H₂⁺ in a hard spheroid

Let r₁ and r₂ be the distances from z = −1 and z = 1 on the axis. An electron is kept to r₁ + r₂ < 3, with ψ = 0 on the boundary and H = −½∇² − 1/r₁ − 1/r₂, in atomic units. Enclose E, the lowest level with L_z = 0, in the 3D continuum.

Bounds are rounded outwards (lower ones down, upper ones up), as are the least and greatest ratios before they are added. Gaps come from the printed numbers.

Removing the wall and merging the charges gives E ≥ −2.

With ξ, η = (r₁ ± r₂)/2 and ψ = f(ξ)g(η), 2r₁r₂(H − ε)ψ/ψ = α(ξ) + β(η), where
  αf = (1 − ξ²)f″ − 2ξf′ − (2εξ² + 4ξ)f,
  βg = (η² − 1)g″ + 2ηg′ + 2εη²g.
For positive f and g that vanish at the wall, min α + min β ≥ 0 proves E ≥ ε, and max α + max β ≤ 0 proves E ≤ ε, since (H − ε)ψ/ψ then has one sign (Barta). Put ξ = 1 + ½t in f and η = 1 − 2t in g, with derivatives in t from now on. When a quotient's numerator and denominator are expanded in t^j(1 − t)^(n − j), it is a weighted mean of the ratios of their coefficients.

At ε = 1.11:
  αf = −(4t + t²)f″ − (4 + 2t)f′ − (6.22 + 4.22t + 0.555t²)f, and a finite α needs f″(1) = −(6/5)f′(1),
  f = (1 − t)(74 − 30t + t³) = 74 − 104t + 30t² + t³ − t⁴,
  α = (−44.28 + 18.32t + 13.53t² − 9.57t³ − 4.22t⁴ − 0.555t⁵)/(74 − 30t + t³),
  with ratios −44.28/74 ≈ −0.598, −203.08/340 ≈ −0.597, −355.99/620 ≈ −0.574, −301.86/561 ≈ −0.538, −130.89/252 ≈ −0.519, −26.775/45 ≈ −0.595.
  βg = −(t − t²)g″ − (1 − 2t)g′ + (2.22 − 8.88t + 8.88t²)g,
  g = 4 + 6t − 4t² − 3t³ − t⁴ + 3t⁵ − t⁶,
  β = (2.88 + 5.8t − 23.64t² + 62.14t³ − 106.1t⁴ + 114.9t⁵ − 79.74t⁶ + 35.52t⁷ − 8.88t⁸)/(4 + 6t − 4t² − 3t³ − t⁴ + 3t⁵ − t⁶),
  with ratios 2.88/4 ≈ 0.720, 28.84/38 ≈ 0.759, 97.6/150 ≈ 0.651, 203.38/323 ≈ 0.630, 254.6/414 ≈ 0.615, 203.38/323 ≈ 0.630, 97.6/150 ≈ 0.651, 28.84/38 ≈ 0.759, 2.88/4 ≈ 0.720.
Since −0.60 + 0.61 > 0, E ≥ 1.11.

At ε = 1.2:
  αf = −(4t + t²)f″ − (4 + 2t)f′ − (6.4 + 4.4t + 0.6t²)f,
  f = (1 − t)(434 − 172t − 5t² + 9t³ − t⁴) = 434 − 606t + 167t² + 14t³ − 10t⁴ + t⁵,
  α = (−353.6 + 155.2t − 13.6t² − 2.4t³ − 0.2t⁴ − t⁵ + 0.6t⁶)/(434 − 172t − 5t² + 9t³ − t⁴),
  with ratios −353.6/434 ≈ −0.8147, −1966.4/2432 ≈ −0.8086, −4541.6/5645 ≈ −0.8045, −5576.8/6949 ≈ −0.8025, −3841/4786 ≈ −0.8025, −1408.6/1749 ≈ −0.8054, −215/265 ≈ −0.8113.
  βg = −(t − t²)g″ − (1 − 2t)g′ + (2.4 − 9.6t + 9.6t²)g,
  g = 3 + 5t − 3t² − 4t³ + 2t⁴,
  β = (2.2 + 5.2t − 8.4t² − 12.8t³ + 54.4t⁴ − 57.6t⁵ + 19.2t⁶)/(3 + 5t − 3t² − 4t³ + 2t⁴),
  with ratios 2.2/3 ≈ 0.7333, 18.4/23 ≈ 0.8000, 50.6/67 ≈ 0.7552, 49.6/94 ≈ 0.5277, 50.6/67 ≈ 0.7552, 18.4/23 ≈ 0.8000, 2.2/3 ≈ 0.7333.
Since −0.802 + 0.800 < 0, E ≤ 1.2.

Polynomials fitted to flatten α and β do better, and are checked exactly. Numerical solutions guide the fits and each ε. The ranges are taken at ε ≈ E, and gaps are relative to the rise 3.15 above the free level for charge 2.
degree | range of α | range of β | lower | upper | relative gap | seconds
2 | 2.0 | 0.21 | 0.9 | 2.3 | 0.44 | 0.2
3 | 0.25 | 0.21 | 1.03 | 1.35 | 0.10 | 0.2
4 | 0.021 | 0.0062 | 1.148 | 1.163 | 0.0048 | 0.1
6 | 1.4e-5 | 8.4e-5 | 1.154485 | 1.154538 | 1.7e-5 | 0.1
8 | 6.2e-8 | 6.7e-7 | 1.15451195 | 1.15451235 | 1.3e-7 | 0.2
α and β approach the separation constants −0.6967 and 0.6967 (uncertified).

Varying the wall's ξ:
wall's ξ | lower | upper
1.35 | 2.66745 | 2.66746
1.5 | 1.15451 | 1.15452
1.7 | 0.16350 | 0.16351
1.9 | −0.34633 | −0.34632